A bulk donor with Weyl spin–orbit coupling, in a Zeeman field

In effective atomic units, H = ½p² + 0.6σ·p − 0.2σ_z − 1/r, with Pauli matrices σ. Enclose E, the lowest level with J_z = L_z + σ_z/2 = −1/2, in the 3D continuum.

Bounds are rounded outwards (lower ones down, upper ones up), and each ε up to which W ≥ 0 is proved is rounded down. Gaps and percentages come from the printed numbers.

Without the attraction, H₀ has the lowest band ½p² − √((0.6p_x)² + (0.6p_y)² + (0.6p_z − 0.2)²). At its minimum the spin lies along the field, and the energy is E₀ = −0.6²/2 − 0.2 = −0.38.

Absorbing the coupling into a matrix gauge field costs at most (0.36 + 0.36 + 0.36)/2, so the diamagnetic inequality gives E ≥ −0.5 − 0.54 − 0.2 = −1.24. Giving 0.31p² to the attraction puts its lowest level in this sector, n = 1, at −0.5/0.62. Then the band of H₀ − 0.31p² starts at −0.6²/0.76 − 0.2 = −64/95. Together, E ≥ −1.4802. From above, the trial function e^(−λr) with nℓ, m, spin = 1s, 0, ↓ has ⟨H⟩ = 0.5λ² − λ + 0.2, and λ = 1 gives E ≤ −0.3.

To prove E ≥ ε, show that H − ε has no negative eigenvalue. For a share t of the kinetic energy, write H − ε = [t(p² + λ²)/2 − 1/r] + W. The bracket is diagonal in the Sturmians, which are Coulomb functions with the common exponent λ and ⟨1/r⟩ = 1, here times i^ℓ. Its entries are tλn − 1, with n = radial nodes + ℓ + 1, so only the first few are negative. If W ≥ 0, then W ≥ WP(PWP)⁻¹PW for any projector P (Aronszajn), and with P on a few Sturmians that leaves a finite matrix. For one function φ, with w = ⟨s, Wφ⟩ on each Sturmian s, the determinant changes sign, so that one negative eigenvalue is lifted, if ⟨φ, Wφ⟩ + Σw²/(tλn − 1) < 0. Sturmians left out of a table have w = 0.

Take t = 0.52, λ = 1.3 and ε = −1.02. Then the band of H₀ − 0.26p² starts at −0.6²/0.96 − 0.2 = −0.575. That is at least ε + tλ²/2 = −0.5806, so W ≥ 0. For the single Sturmian φ with nℓ, m, spin = 1s, 0, ↓,
  Wφ = [0.624/r + 0.175 + 0.6σ·p − 0.2σ_z]φ.
The table has each operator's element between s and φ at λ = 1. By scaling, w is their sum with the weights 0.175/1.3 ≈ 0.13462, 0.6 and −0.2/1.3 ≈ −0.15385, plus 0.624 for s = φ.
s (nℓ, m, spin) | overlap | σ·p | σ_z | w | tλn − 1 | w²/(tλn − 1)
1s, 0, ↓ | 1 | 0 | −1 | 0.9125 | −0.324 | −2.570
2s, 0, ↓ | −√2/2 | 0 | √2/2 | −0.2040 | 0.352 | 0.1182
2p, 0, ↓ | 0 | −√2/2 | 0 | −0.4243 | 0.352 | 0.5115
2p, −1, ↑ | 0 | 1 | 0 | 0.6000 | 0.352 | 1.023
The last column and ⟨φ, Wφ⟩ = 0.9125 add up to −0.0048 < 0. That lifts the bracket's only negative entry, so E ≥ −1.02.

A mixture φ = Σ c·s does better, at t = 0.44, λ = 1.2 and ε = −0.866. Then the band of H₀ − 0.22p² starts at −0.6²/1.12 − 0.2 = −73/140. That covers ε + tλ²/2 = −0.5492. With ⟨X⟩ for ⟨s, Xφ⟩ at λ = 1.2,
  w = ⟨s, Wφ⟩ = 0.672·n·c + 0.146⟨1⟩ + 0.6⟨σ·p⟩ − 0.2⟨σ_z⟩.
s (nℓ, m, spin) | c | ⟨1⟩ | ⟨σ·p⟩ | ⟨σ_z⟩ | w | tλn − 1 | w²/(tλn − 1)
1s, 0, ↓ | 20 | 15.488 | −11.828 | −15.488 | 11.702 | −0.472 | −290.12
2s, 0, ↓ | 2 | −8.4518 | 0 | 8.4518 | −0.23632 | 0.056 | 0.997
2p, 0, ↓ | 4 | 6.666667 | −14.14214 | −6.666667 | −0.80262 | 0.056 | 11.504
2p, −1, ↑ | −9 | −15.000 | 20.000 | −15.000 | 0.71400 | 0.056 | 9.1035
3s, 0, ↓ | 0 | −2.0412 | 6.8291 | 2.0412 | 3.3912 | 0.584 | 19.692
3p, 0, ↓ | 0 | −3.3333 | −2.0000 | 3.3333 | −2.3533 | 0.584 | 9.4829
3p, −1, ↑ | 0 | 7.5000 | 2.8284 | 7.5000 | 1.2920 | 0.584 | 2.8583
3d, 0, ↓ | 0 | 0 | 2.7297 | 0 | 1.6378 | 0.584 | 4.5931
3d, −1, ↑ | 0 | 0 | −3.3431 | 0 | −2.0059 | 0.584 | 6.8898
Here Σ cw = 223.9 and the last column sums to −225.0. Their total is negative, so E ≥ −0.866.

Now P takes all Sturmians with n ≤ N. The upper bound is Rayleigh–Ritz's in the same shells, with its own λ, and both are checked in interval arithmetic.
N | functions | λ | t | lower | upper | gap/binding | seconds, given λ
1 | 1 | 1.3 | 0.52 | −1.02 | −0.30 | 1.7 | 0.009
2 | 4 | 1.3 | 0.4 | −0.856 | −0.782 | 0.17 | 0.009
3 | 9 | 1.3 | 0.38 | −0.8136 | −0.8054 | 0.019 | 0.009
5 | 25 | 1.3 | 0.37 | −0.809149 | −0.809069 | 1.9e-4 | 0.01
7 | 49 | 1.3 | 0.37 | −0.80910966 | −0.80910892 | 1.7e-6 | 0.01
10 | 100 | 1.3 | 0.37 | −0.80910932135 | −0.80910932067 | 1.6e-9 | 0.02
The binding energy obeys 0.42910932067 ≤ E₀ − E ≤ 0.42910932135, and relative gaps use its lower end. The earlier lower bounds fall short of the best upper one by 100% (diamagnetic inequality), 156% (shared kinetic energy), 49% (one-function projection) and 13% (mixture).

Perturbation theory from −1/2 adds 0.2 at first order, and −0.54 (ℓ = 1) at second order. Its total, −0.8400, is below the best lower bound by 7.2% of the binding energy.

Keeping only the lowest angular momenta, at N = 5 and the same λ, with t searched afresh:
max ℓ | its weight in ψ at N = 10 (uncertified) | lower | upper
0 | 0.5485 | −1.02 | −0.29
1 | 0.4298 | −0.823 | −0.798
2 | 0.0211 | −0.80938 | −0.80873
3 | 5.7e-4 | −0.809152 | −0.809063

At N = 5 and λ = 1.3, a small t leaves more Sturmians with tλn < 1, and a large t makes W ≥ 0 fail sooner:
t | 1/(tλ) | W ≥ 0 is proved up to ε = | lower
0.04 | 19.2 | −0.4213 | none found
0.09 | 8.55 | −0.4739 | none found
0.2 | 3.85 | −0.5940 | −0.80937
0.37 | 2.08 | −0.7984 | −0.809149
0.68 | 1.13 | −1.3371 | −1.338

The best Ritz function's moments (uncertified), with the first trial's in brackets, are ⟨1/r⟩ ≈ 1.00 (1.00), ⟨r⟩ ≈ 1.49 (1.50), ⟨σ·p⟩ ≈ −1.14 (0) and ⟨σ_z⟩ ≈ −0.173 (−1.00).

Other levels, bounded the same way:
sector | level | lower | upper | level − E ≥ | ≤
J_z = 1/2 | 1 | −1.03564 | −1.03562 | −0.22654 | −0.22651
J_z = 3/2 | 1 | −0.60161 | −0.60160 | 0.20749 | 0.20751
J_z = −3/2 | 1 | −0.51963 | −0.51962 | 0.28947 | 0.28949

The sector's lowest level of H + gσ_z is concave in g, and its slope is the mean ⟨σ_z⟩. So the chords between lower bounds at ±g and E ≤ −0.80910932067 enclose that mean.
g | lower at g | lower at −g | mean ≥ | ≤
0.06 | −0.82479701737 | −0.80473814850 | −0.27 | −0.07
0.006 | −0.81020218029 | −0.80813019053 | −0.183 | −0.163
0.0006 | −0.80921352346 | −0.80900625657 | −0.1737 | −0.1717